Ground state of a quantum graph with two independent loops and seven Dirichlet ends

The wires are AB, AC, AD, CF, DE, EF, FG, GH, GI, HJ, IK, JL, JM, LM, CO, DO, EO, HO, IO, LO, MO of length 1. On each, the Hamiltonian is −d²/dx². At an end marked O, ψ = 0. At the vertices A to M, ψ is continuous and its outgoing slopes add up to zero. Bound the lowest level λ₁.

Bounds are rounded outwards (lower ones down, upper ones up), and the tabulated energies are rounded up. Gaps come from the printed bounds.

The total length is 21, and cutting AB or IK would isolate a part from O, so rearrangement onto an interval with one free end gives λ₁ ≥ π²/1764 ≥ 0.00559.

The torsion function w solves −w″ = 1. Its vertex values, named after the vertices, obey Σ(own − neighbour's)/ℓ = Σℓ/2, summed over a vertex's wires, of lengths ℓ:

6A − 2B − 2C − 2D = 3
−2A + 2B = 1
−2A + 6C − 2F = 3
−2A + 6D − 2E = 3
−2D + 6E − 2F = 3
−2C − 2E + 6F − 2G = 3
−2F + 6G − 2H − 2I = 3
−2G + 6H − 2J = 3
−2G + 6I − 2K = 3
−2H + 6J − 2L − 2M = 3
−2I + 2K = 1
−2J + 6L − 2M = 3
−2J − 2L + 6M = 3

So (A, B, C, D, E, F, G, H, I, J, K, L, M) = (2008, 2277, 1553, 1387, 1346, 1844, 1826, 1376, 1451, 1495, 1720, 1151, 1151)/538.

wire | ℓ | w, with x from the first end | maximum | ∫w | ∫w²
AB | 1 | 1004/269 + x − x²/2 | 4.232 at B | 4.0657 | 16.55
AC | 1 | 1004/269 − 93x/269 − x²/2 | 3.732 at A | 3.3928 | 11.57
AD | 1 | 1004/269 − 176x/269 − x²/2 | 3.732 at A | 3.2385 | 10.60
CF | 1 | 1553/538 + 280x/269 − x²/2 | 3.428 at F | 3.2404 | 10.53
DE | 1 | 1387/538 + 114x/269 − x²/2 | 2.668 at x = 114/269 | 2.6233 | 6.88
EF | 1 | 673/269 + 767x/538 − x²/2 | 3.428 at F | 3.0480 | 9.36
FG | 1 | 922/269 + 251x/538 − x²/2 | 3.536 at x = 251/538 | 3.4941 | 12.21
GH | 1 | 913/269 − 181x/538 − x²/2 | 3.394 at G | 3.0592 | 9.42
GI | 1 | 913/269 − 53x/269 − x²/2 | 3.394 at G | 3.1289 | 9.83
HJ | 1 | 688/269 + 194x/269 − x²/2 | 2.818 at x = 194/269 | 2.7515 | 7.58
IK | 1 | 1451/538 + x − x²/2 | 3.197 at K | 3.0304 | 9.21
JL | 1 | 1495/538 − 75x/538 − x²/2 | 2.779 at J | 2.5424 | 6.50
JM | 1 | 1495/538 − 75x/538 − x²/2 | 2.779 at J | 2.5424 | 6.50
LM | 1 | 1151/538 + x/2 − x²/2 | 2.264 at x = 1/2 | 2.2227 | 4.94
CO | 1 | 1553/538 − 642x/269 − x²/2 | 2.887 at C | 1.5266 | 3.03
DO | 1 | 1387/538 − 559x/269 − x²/2 | 2.578 at D | 1.3724 | 2.44
EO | 1 | 673/269 − 1077x/538 − x²/2 | 2.502 at E | 1.3343 | 2.30
HO | 1 | 688/269 − 1107x/538 − x²/2 | 2.558 at H | 1.3621 | 2.40
IO | 1 | 1451/538 − 591x/269 − x²/2 | 2.697 at I | 1.4318 | 2.66
LO | 1 | 1151/538 − 441x/269 − x²/2 | 2.139 at L | 1.1530 | 1.71
MO | 1 | 1151/538 − 441x/269 − x²/2 | 2.139 at M | 1.1530 | 1.71

For a positive function, the least value of −w″/w is a lower bound (Barta), so λ₁ ≥ 1/max w ≥ 0.2362. As a trial state, w gives λ₁ ≤ ∫w/∫w² ≈ 51.714/147.93, at most 0.3496.

Grounding one more vertex (ψ = 0 there) gives a lowest level of at most λ₂. The new torsion function peaks at 2.973 for A, 3.198 for B, 2.851 for C, 3.037 for D, 3.285 for E, 3.016 for F, 11/3 for G, 4.022 for H, 4.021 for I, 4.141 for J, 4.134 for K, 4.191 for L and 4.191 for M. With C grounded it has A = 1077/584, B = 1369/584, D = 493/292, E = 1005/584, F = 1153/584, G = 789/292, H = 333/146, I = 1373/584, J = 771/292, K = 1665/584, L = 1209/584, M = 1209/584 and peaks at K, so Barta gives λ₂ ≥ 0.350.

The energy of w is 51.714/147.93 ≈ 0.34958, and its variance is 21/147.93 − 0.34958² ≈ 0.01975. Temple's bound is 0.34958 − 0.01975/(0.35 − 0.34958), which leaves nothing. Each further step solves −v″ = w and replaces w by v. The table gives its energy and variance, and Temple's bound both with λ₂ ≥ 0.35 and with λ₂ ≥ 0.504, which an exact count of levels proves.

step | upper | variance | lower, with 0.35 | with 0.504 | smaller gap/upper | time so far
1 | 0.3496 | 0.01975 | no bound | 0.2216 | 37% | <1 ms
2 | 0.34015 | 0.000999 | 0.2387 | 0.3340 | 1.8% | 3 ms
3 | 0.33722 | 0.000387 | 0.3069 | 0.3348 | 0.72% | 5 ms
4 | 0.33597 | 0.000166 | 0.32413 | 0.33498 | 0.29% | 9 ms

With the bound on λ₂ at 1.50 times the last energy, this converges slowly. On a wire of length ℓ, a solution of energy k² is fixed by its end values, which allows an exact count. The number of levels below k² is Σ⌊kℓ/π⌋ plus the number of negative Gaussian pivots of the vertex matrix with diagonal Σ cot kℓ and off-diagonals −1/sin kℓ.

Here every kℓ is below π, so only the pivots count.

k | pivots, A to M | count
0.5787 | 4.59, 0.803, 3.20, 2.60, 3.31, 1.59, 2.49, 3.25, 2.69, 3.35, 0.209, 3.22, 0.026 | 0
0.5788 | 4.59, 0.802, 3.20, 2.60, 3.31, 1.59, 2.48, 3.25, 2.69, 3.35, 0.207, 3.21, −0.00061 | 1

The count alone gives 0.33489 ≤ λ₁ ≤ 0.33501. The iteration's best lower bound is sharper, so in all 0.33498 ≤ λ₁ ≤ 0.33501.